H in a slab of width 20 and in a magnetic field of 0.3, m = −1: a short moment bootstrap, with its complete proof

An electron moves at distance r from a nucleus of charge 1 fixed at the origin. A magnetic field of strength 0.3 is parallel to z. In the symmetric gauge, and with spin left out, it adds 0.3²/8 times the squared distance from the axis, and 0.3/2 times the angular momentum about it. A hard wall confines it to −10 ≤ z ≤ 10. E is the lowest level with angular momentum −1 about the z axis. In atomic units
  H = −∇²/2 + V, with V = −1/r + 9(r² − z²)/800 − 3/20.
A large variational calculation gives E ≈ −0.139070 (computed). The task is to bound E from below without a basis set, by a proof that can be checked by hand.

The configurations are |z| ≤ r with −10 ≤ z ≤ 10. The lowest state is unique and has no nodes beyond those that its symmetry forces, so it is χ times a function of r and z that is even in z, where χ = x − iy. As ∇²χ = 0, ∇²(χf) = χΔf, where Δf = ∇²f + 2∇χ·∇f/χ. Then
  |∇r|² = 1, |∇z|² = 1, ∇r·∇z = z/r, Δr = 4/r, Δz = 0.

Let ψ be the lowest state, ⟨X⟩ the mean of X with weight |ψ|², and g = ∇ ln(ψ/χ). For any function f, ⟨f(H − E)⟩ = 0, which after integrating by parts reads
  ⟨f|g|²/2 + f(V − E) − Δf/4⟩ = 0.
For any vector field Y, integrating by parts gives
  ⟨Y·g + div Y/2⟩ = 0,
where div includes the weight |χ|², so that div(h∇v) = ∇h·∇v + hΔv. Here Y and ∇f must stay bounded near the charges, have no jumps, and grow at most like a power, so that no boundary term is left. The bootstrap keeps a few of these identities, forgets that they come from a wave function, and allows any probability distribution of the configuration and of g that satisfies them. The bound is the lowest energy of any allowed distribution. An identity that this distribution already satisfies can't improve it alone. One that it violates may not either, if other distributions tie with it. To prove a bound, add the identities with multipliers, so that f and Y become sums. Completing the square in g gives
  ⟨f(V − E) − Δf/4 + div Y/2 − |Y|²/(2f)⟩ ≤ 0, provided that f ≥ 0.
So if the function in these brackets is nowhere negative with E₀ in place of E, then (E − E₀)⟨f⟩ ≥ 0, and E ≥ E₀. “Proved” means that this was verified rigorously for all configurations by Bernstein subdivision. Proved bounds are rounded outwards. Limits are for ε → 0⁺, and a vanishing probability can still add to a mean that is large there. The distributions are rounded, so they meet even the kept identities only to within about 3% of their terms.

Each round scans a list of 10 simple identities for single additions, taking each f with its matching Y. It also looks for groups, by adding all the identities up to some degree and, if they gain, dropping the least useful in turn. It sets aside additions that gain too little, are numerically doubtful, or would bring more than 6 new identities or 9 in all. Of the rest it keeps the one with the largest estimate of ln(old gap/new gap)/(n + 1), even if another has a better bound. Here n is the number of identities added, and the gap is to the computed E. Any other additions shown are picked afterwards, and only if their bounds are worse and don't nearly tie. The tests on the distributions also come afterwards, and play no part in the choice.

Start with (1) and (2):
  (1) f = 1: ⟨|g|²⟩/2 − ⟨1/r⟩ + 9⟨r² − z²⟩/800 − 3/20 − E = 0.
  (2) Y = ∇r: ⟨∇r·g⟩ + 2⟨1/r⟩ = 0.
With f = 1 and Y = 0.5∇r, E ≥ −0.275 is proved.
The allowed distribution with the lowest energy is about this one (computed), which no wave function has:
  probability 1 at r = 5, z = 5 (along +z), with g = −0.5∇r
  probability 0.05ε at r = ε, z = 0 (at the origin, at 90° to +z), with g = −0.5∇r

Round 1. Some of the candidate identities, tested on this distribution with E = −0.275:
  (3) Y = r∇r: ⟨r∇r·g⟩ + 5/2 = 0.
    Here the left side is −2.50 + 2.50 ≈ 0.00.
  (4) Y = rz∇z: ⟨rz∇z·g⟩ + ⟨r⟩/2 + ⟨z²/r⟩/2 = 0.
    Here the left side is −12.5 + 2.5 + 2.5 ≈ −7.5.
  (5) Y = z∇z: ⟨z∇z·g⟩ + 1/2 = 0.
    Here the left side is −2.50 + 0.50 ≈ −2.00.
  (6) f = r: ⟨r|g|²⟩/2 − ⟨1/r⟩ − 1 + 9⟨r(r² − z²)⟩/800 − 3⟨r⟩/20 − E⟨r⟩ = 0.
    Here the left side is 0.63 − 0.25 − 1.00 + 0 − 0.75 + 1.38 ≈ 0.01.
Adding identities to those kept so far would give (computed):
  (3): no gain (meaning under about 1% of what is left to gain)
  (4): E ≥ −0.239
  (3) and (5): E ≥ −0.159
  (5): E ≥ −0.192
  (3) and (6): no gain
Keep (3) and (5). The optimum is near f = 1 and Y = (0.5 + 0.0868r)∇r − 0.0755z∇z.
The search goes on, and adds identities in three more rounds. A short proof is then sought for each round in turn, from the last back, and this is the latest round that gives one. The best bound proved along the way, by Bernstein subdivision, is E ≥ −0.13962, with f = 1 + 0.005r² − 0.0036z² and Y = (0.5001 + 0.0684r + 0.012r² − 0.005z²)∇r + (−0.0395z − 0.008rz)∇z.

No short proof is found for E₀ = −0.16 or −0.166, so settle for E₀ = −0.18. Try larger and larger scales for the multipliers, rounding them to whole numbers one at a time and optimizing the rest again. The shortest proof found has f = 12 and Y = (6 + r)∇r − z∇z. Then
  Δf = 0
  div Y = 24/r + 4
  |Y|² = (6 + r)² − 2z²(6 + r)/r + z²
  U = f(V − E₀) − Δf/4 + div Y/2 = 0.135(r² − z²) + 2.36
No term of f is negative, so it remains to show that 2fU ≥ |Y|². Multiply by D = 100r, which is positive:
  2DU = 472r + 27r³ − 27rz²
  D|Y|² = 3600r + 1200r² − 1200z² + 100r³ − 100rz²
  N = D(2fU − |Y|²) = 2064r − 1200r² + 1200z² + 224r³ − 224rz²
Using the symmetry, put r = 10 − 10v + w and z = 10 − 10v, with 0 ≤ v ≤ 1 and w ≥ 0. Then
  N = 20640 − 20640v + 22864w − 65600vw + 5520w² + 44800v²w − 6720vw² + 224w³
    = 2484(1 − v²)(2 − w)² + 200w(w − 3v)² + 4(1 − v)²(2612 + 64v + 8200w + 713w² + 46vw²) + 8(1 − v³)(32 + 23w²) + 264v²w + 24w³
In the final forms, every term is a product of squares and of factors that are nonnegative in the allowed ranges, so N ≥ 0 everywhere, and E ≥ −0.18.